A lower bound worked in full for CH₃AsH with C–As at 3.9 Å, (5e, 4o)

The model geometry is Cs, with these bond lengths in Å: C–As 1.97; C–H1 1.09; C–H2, C–H3 1.10; As–H4 1.53. Angles: H1–C–As 109°, H2–C–As 111°, H4–As–C 94°. Dihedrals: H2–C–As–H4 −60°, H1–C–As–H4 180°. From there C–As is set to 3.9 Å, the pieces moving rigidly. H is the Coulomb Hamiltonian of 5 electrons in the 4 natural orbitals of a ²A″ CASSCF/cc-pVDZ solution, with 19 inner orbitals (14 a′, 5 a″) kept full.

Orbitals (Cs labels; main atomic weights):
1 (a′): mixed; As 4s 66%, C 2s 14%
2 (a′): σ(C–As); As 4p 51%, C 2p 43%
3 (a″): As 4p
4 (a′): σ*(C–As); As 4p 49%, C 2p 44%

With E_pq = Σ_σ a†_pσ a_qσ, and leaving out the constant energy of the nuclei and inner orbitals, H = Σ h_pq E_pq + ½ Σ (pq|rs)(E_pq E_rs − δ_qr E_ps). The integrals below, rounded to whole millihartrees (mEh), define this finite model, whose lower bounds say nothing about the continuum. Those not related to them by permutation symmetry are zero.
h₁₁ = −1877, h₂₂ = −1321, h₃₃ = −1398, h₄₄ = −1292, h₁₂ = −19, h₁₄ = 61, h₂₄ = −110
(11|11) = 334, (22|22) = 319, (33|33) = 391, (44|44) = 330, (11|22) = 278, (11|33) = 318, (11|44) = 285, (22|33) = 242, (22|44) = 323, (33|44) = 248
(12|12) = 36, (13|13) = 59, (14|14) = 43, (23|23) = 11, (24|24) = 165, (34|34) = 12
(11|14) = −7, (11|24) = 41, (12|14) = 21, (12|22) = 4, (12|24) = 3, (12|33) = 8, (12|44) = 5, (13|23) = 1, (13|34) = −2, (14|22) = −23, (14|24) = 13, (14|33) = −9, (14|44) = −22, (22|24) = −48, (23|34) = 11, (24|33) = 101, (24|44) = −49

Enclose its lowest doublet energy E by a trial state and a certificate short enough to check.

Energy bounds are rounded outwards (lower ones down, upper ones up), and floors on eigenvalues and the certificate's constant are rounded down. Gaps come from the printed energies.

The determinant Φ with occupations |2210⟩ has E₀ = 2h₁₁ + 2h₂₂ + h₃₃ + (11|11) + (22|22) + 4(11|22) + 2(11|33) + 2(22|33) − 2(12|12) − (13|13) − (23|23) = −5051. These orthogonal functions have its spin:
E₄₂²Φ/2, with coupling to Φ (24|24) = 165, lies −2h₂₂ + 2h₄₄ − (22|22) + (44|44) − 4(11|22) + 4(11|44) − 2(22|33) + 2(33|44) + 2(12|12) − 2(14|14) + (23|23) − (34|34) = 94 above it
E₄₃E₃₂Φ, with squared norm 2 and coupling to Φ h₂₄ + 2(11|24) − (12|14) + (22|24) + (23|34) + (24|33) = 15
On Φ and these, H − E₀ has the lower triangle [0; 165, 94; 15, −19, −38]. The coefficients 1, −0.76, −0.14 give E ≤ −5051 − 205.4936/1.6168 ≤ −5178.09. Full CI, which is numerically exact, gives E ≤ −5185.184, so the correlation energy E₀ − E is 134.184 mEh.

On 5 electrons, H is a sum over pairs of K = (h + h′)/4 + v, where h and h′ act on the pair's two electrons and v is their repulsion. A doublet has on average 4 singlet and 6 triplet pairs. Each costs at least K's lowest eigenvalue for its spin (the D condition). The normalized pair 11 has 2×(−1877)/4 + 334 = −604.5, and 12 has (−1877 − 1321)/4 + 278 ± 36. Here are K's blocks, as rounded lower triangles, each with a floor on its eigenvalues that was proved by exact elimination.
Singlet 11, 12, 14, 22, 24, 33, 44: [−604.5; −6.7, −485.5; 11.7, 34.5, −464.3; 36.0, −1.1, 4.2, −341.5; 29.7, −4.8, 13.3, −106.8, −165.3; 59.0, 1.4, −2.8, 11.0, 15.6, −308.0; 43.0, 18.4, −9.5, 165.0, −108.2, 12.0, −316.0] ≥ −628.0
Singlet 13, 23, 34: [−441.8; 4.3, −426.8; 4.3, 84.5, −412.5] ≥ −504.5
Triplet 12, 14, 24: [−557.5; −7.5, −550.3; 10.8, −12.8, −495.3] ≥ −562.4
Triplet 13, 23, 34: [−559.8; 2.3, −448.8; −8.3, −62.5, −436.5] ≥ −560.5
So E ≥ −4×628.0 − 6×562.4 = −5886.4, a gap of 523% of the correlation energy.

Holes give the Q condition. The full shell has the Fock elements F₁₁ = −1877 + 334 + 2×278 − 36 + 2×318 − 59 + 2×285 − 43 = 81, F₂₂ = −1321 + 319 + 2×278 − 36 + 2×242 − 11 + 2×323 − 165 = 472, F₃₃ = −1398 + 391 + 2×318 − 59 + 2×242 − 11 + 2×248 − 12 = 527, F₄₄ = −1292 + 330 + 2×285 − 43 + 2×323 − 165 + 2×248 − 12 = 530, F₁₂ = −3, F₁₄ = −33 and F₂₄ = 45, and the energy tr(h + F) = −4278. Its 3 holes have −F for h and the same repulsion, and form 1.5 singlet and 1.5 triplet pairs.
Singlet 11, 12, 14, 22, 24, 33, 44: [253.0; 2.1, 37.5; 13.4, 39.5, 22.5; 36.0, 7.8, 4.2, −153.0; 29.7, −3.5, 19.5, −99.7, −13.0; 59.0, 1.4, −2.8, 11.0, 15.6, −136.0; 43.0, 18.4, −7.8, 165.0, −101.1, 12.0, −200.0] ≥ −344.3
Singlet 13, 23, 34: [73.0; 10.5, −246.5; 5.5, 89.5, −268.5] ≥ −347.7
Triplet 12, 14, 24: [−34.5; −2.5, −63.5; 9.5, −6.5, −343.0] ≥ −343.5
Triplet 13, 23, 34: [−45.0; 8.5, −268.5; −9.5, −67.5, −292.5] ≥ −349.1
So E ≥ −4278 − 1.5×347.7 − 1.5×349.1 = −5323.2, a gap of 103%.

Subtracting squares first does better. Let γ_pq = ⟨E_pq⟩ and Γ_pq,rs = Σ_στ ⟨a†_pσ a†_qτ a_sτ a_rσ⟩ = Γ_qp,sr = Γ_rs,pq in a real state, so that ⟨H⟩ = Σ h_pq γ_pq + ½ Σ (pr|qs) Γ_pq,rs. ‖B‖² is ⟨B†B⟩ summed over any spin components, P†_pq = a†_p↑a†_q↓ + a†_q↑a†_p↓ (one term if p = q), and σ_pq = a†_p σ a_q with Pauli's matrices.
s₁ = ‖σ₁₁ + 0.02σ₂₁‖² = 3.0012γ₁₁ − 3Γ₁₁,₁₁ − 0.0008Γ₁₂,₁₂ − 0.0004Γ₁₂,₂₁ − 0.12Γ₁₁,₁₂
s₂ = ‖P†₁₁ + 0.18P†₄₄ + 0.15P†₂₂‖² = 1.0549 − γ₁₁ − 0.0225γ₂₂ − 0.0324γ₄₄ + 0.5Γ₁₁,₁₁ + 0.01125Γ₂₂,₂₂ + 0.0162Γ₄₄,₄₄ + 0.15Γ₁₁,₂₂ + 0.18Γ₁₁,₄₄ + 0.027Γ₂₂,₄₄
s₃ = ‖P†₁₁ + 0.19P†₃₃‖² = 1.0361 − γ₁₁ − 0.0361γ₃₃ + 0.5Γ₁₁,₁₁ + 0.01805Γ₃₃,₃₃ + 0.19Γ₁₁,₃₃
s₄ = ‖P†₁₂ + 0.9P†₁₄‖² = 3.62 − 1.81γ₁₁ − γ₂₂ − 0.81γ₄₄ − 1.8γ₂₄ + Γ₁₂,₁₂ + Γ₁₂,₂₁ + 0.81Γ₁₄,₁₄ + 0.81Γ₁₄,₄₁ + 1.8Γ₁₂,₁₄ + 1.8Γ₁₂,₄₁
s₅ = ‖P†₁₃ − 0.07P†₃₄‖² = 2.0098 − γ₁₁ − 1.0049γ₃₃ − 0.0049γ₄₄ + 0.14γ₁₄ + Γ₁₃,₁₃ + Γ₁₃,₃₁ + 0.0049Γ₃₄,₃₄ + 0.0049Γ₃₄,₄₃ − 0.14Γ₁₃,₃₄ − 0.14Γ₁₃,₄₃
s₆ = ‖P†₂₂ − 0.69P†₂₄ + 0.59P†₄₄‖² = 2.3003 − 1.4761γ₂₂ − 0.8242γ₄₄ + 2.1942γ₂₄ + 0.5Γ₂₂,₂₂ + 0.4761Γ₂₄,₂₄ + 0.4761Γ₂₄,₄₂ + 0.17405Γ₄₄,₄₄ − 1.38Γ₂₂,₂₄ + 0.59Γ₂₂,₄₄ − 0.8142Γ₂₄,₄₄
s₇ = ‖E₃₃ + 0.81E₂₄ + 0.59E₄₂ − 0.48E₁₁‖² = 0.2304γ₁₁ + 0.3481γ₂₂ + γ₃₃ + 0.6561γ₄₄ + 0.2304Γ₁₁,₁₁ − 0.96Γ₁₃,₁₃ + 1.0042Γ₂₄,₄₂ + Γ₃₃,₃₃ − 1.344Γ₁₂,₁₄ + 0.9558Γ₂₂,₄₄ + 2.8Γ₂₃,₄₃
s₈ = ‖E₁₄ + 0.63E₄₂ + 0.55E₂₄ + 0.35E₃₃‖² = 0.3969γ₂₂ + 0.1225γ₃₃ + 1.3025γ₄₄ + Γ₁₄,₄₁ + 0.6994Γ₂₄,₄₂ + 0.1225Γ₃₃,₃₃ + 1.26Γ₁₂,₄₄ + 0.7Γ₁₃,₄₃ + 1.1Γ₁₄,₄₂ + 0.693Γ₂₂,₄₄ + 0.826Γ₂₃,₄₃
s₉ = ‖E₁₂ + 0.79E₂₄ + 0.65E₄₂‖² = 1.4225γ₂₂ + 0.6241γ₄₄ + Γ₁₂,₂₁ + 1.0466Γ₂₄,₄₂ + 1.3Γ₁₂,₂₄ + 1.58Γ₁₄,₂₂ + 1.027Γ₂₂,₄₄

In ⟨H⟩ − 109.7s₁ − 363s₂ − 291.4s₃ − 18.8s₄ − 59s₅ − 62s₆ − 29s₇ − 20s₈ − 14s₉, these coefficients change:
constant: −1.0549×363 − 1.0361×291.4 − 3.62×18.8 − 2.0098×59 − 2.3003×62 ≥ −1014.11
γ₁₁: −1877 − 3.0012×109.7 + 363 + 291.4 + 1.81×18.8 + 59 − 0.2304×29 ≈ −1465.49
γ₂₂: −1321 + 0.0225×363 + 18.8 + 1.4761×62 − 0.3481×29 − 0.3969×20 − 1.4225×14 ≈ −1240.46
γ₃₃: −1398 + 0.0361×291.4 + 1.0049×59 − 29 − 0.1225×20 ≈ −1359.64
γ₄₄: −1292 + 0.0324×363 + 0.81×18.8 + 0.0049×59 + 0.8242×62 − 0.6561×29 − 1.3025×20 − 0.6241×14 ≈ −1267.44
γ₁₄: 122 − 0.14×59 = 113.74
γ₂₄: −220 + 1.8×18.8 − 2.1942×62 ≈ −322.2
Γ₁₁,₁₁: 167 + 3×109.7 − 0.5×363 − 0.5×291.4 − 0.2304×29 ≈ 162.22
Γ₁₂,₁₂: 278 + 0.0008×109.7 − 18.8 ≈ 259.29
Γ₁₂,₂₁: 36 + 0.0004×109.7 − 18.8 − 14 ≈ 3.24
Γ₁₃,₁₃: 318 − 59 + 0.96×29 = 286.84
Γ₁₃,₃₁: 59 − 59 = 0
Γ₁₄,₁₄: 285 − 0.81×18.8 ≈ 269.77
Γ₁₄,₄₁: 43 − 0.81×18.8 − 20 ≈ 7.77
Γ₂₂,₂₂: 159.5 − 0.01125×363 − 0.5×62 ≈ 124.42
Γ₂₄,₂₄: 323 − 0.4761×62 ≈ 293.48
Γ₂₄,₄₂: 165 − 0.4761×62 − 1.0042×29 − 0.6994×20 − 1.0466×14 ≈ 77.72
Γ₃₃,₃₃: 195.5 − 0.01805×291.4 − 29 − 0.1225×20 ≈ 158.79
Γ₃₄,₃₄: 248 − 0.0049×59 ≈ 247.71
Γ₃₄,₄₃: 12 − 0.0049×59 ≈ 11.71
Γ₄₄,₄₄: 165 − 0.0162×363 − 0.17405×62 ≈ 148.33
Γ₁₁,₁₂: 0.12×109.7 ≈ 13.16
Γ₁₁,₂₂: 36 − 0.15×363 = −18.45
Γ₁₁,₃₃: 59 − 0.19×291.4 ≈ 3.63
Γ₁₁,₄₄: 43 − 0.18×363 = −22.34
Γ₁₂,₁₄: 82 − 1.8×18.8 + 1.344×29 ≈ 87.14
Γ₁₂,₂₄: 6 − 1.3×14 = −12.2
Γ₁₂,₄₁: 42 − 1.8×18.8 = 8.16
Γ₁₂,₄₄: 26 − 1.26×20 = 0.8
Γ₁₃,₃₄: −4 + 0.14×59 = 4.26
Γ₁₃,₄₃: −18 + 0.14×59 − 0.7×20 = −23.74
Γ₁₄,₂₂: 6 − 1.58×14 = −16.12
Γ₁₄,₄₂: 26 − 1.1×20 = 4
Γ₂₂,₂₄: −96 + 1.38×62 = −10.44
Γ₂₂,₄₄: 165 − 0.027×363 − 0.59×62 − 0.9558×29 − 0.693×20 − 1.027×14 ≈ 62.66
Γ₂₃,₄₃: 202 − 2.8×29 − 0.826×20 = 104.28
Γ₂₄,₄₄: −98 + 0.8142×62 ≈ −47.52
Sharing each, unrounded, among its equal moments gives new integrals, and a new K.
Singlet 11, 12, 14, 22, 24, 33, 44: [−408.31; 2.59, −413.96; 10.21, 7.37, −405.69; −18.45, −1.06, −11.40, −371.40; 29.70, −14.88, 2.25, −64.34, −255.77; 3.63, 1.41, −2.83, 11.00, 15.56, −362.24; −22.34, 0.57, −11.01, 62.66, −90.56, 12.00, −337.06] ≥ −420.43
Singlet 13, 23, 34: [−419.44; 4.25, −397.03; 4.48, 22.86, −397.35] ≥ −420.38
Triplet 12, 14, 24: [−420.44; −0.79, −421.23; 2.68, −1.75, −411.21] ≥ −421.72
Triplet 13, 23, 34: [−419.44; 2.25, −419.03; −0.22, −0.86, −420.77] ≥ −421.72
So E ≥ −1014.11 − 4×420.43 − 6×421.72 = −5226.15, a gap of 31%, and with the short trial state −5226.15 ≤ E ≤ −5178.09.

What each square buys, with the weights optimized afresh each time:
square | E ≥ with those up to it | E ≥ with all but it
s₁ | −5658 | −5534
s₂ | −5521 | −5360.9
s₃ | −5509 | −5338.0
s₄ | −5496 | −5276.3
s₅ | −5464 | −5316.5
s₆ | −5408 | −5362.7
s₇ | −5347.0 | −5373.0
s₈ | −5298.9 | −5346.8
s₉ | −5224.0 | −5298.9

A semidefinite program over all squares of aa, a†a† and a†a (DQG) certifies −5186.294 (a gap of 0.83%, in 0.04 s). Adding T1 and T2′, the sums of two squares of cubic operators whose three-electron terms cancel, gives −5185.185 (exact but for rounding).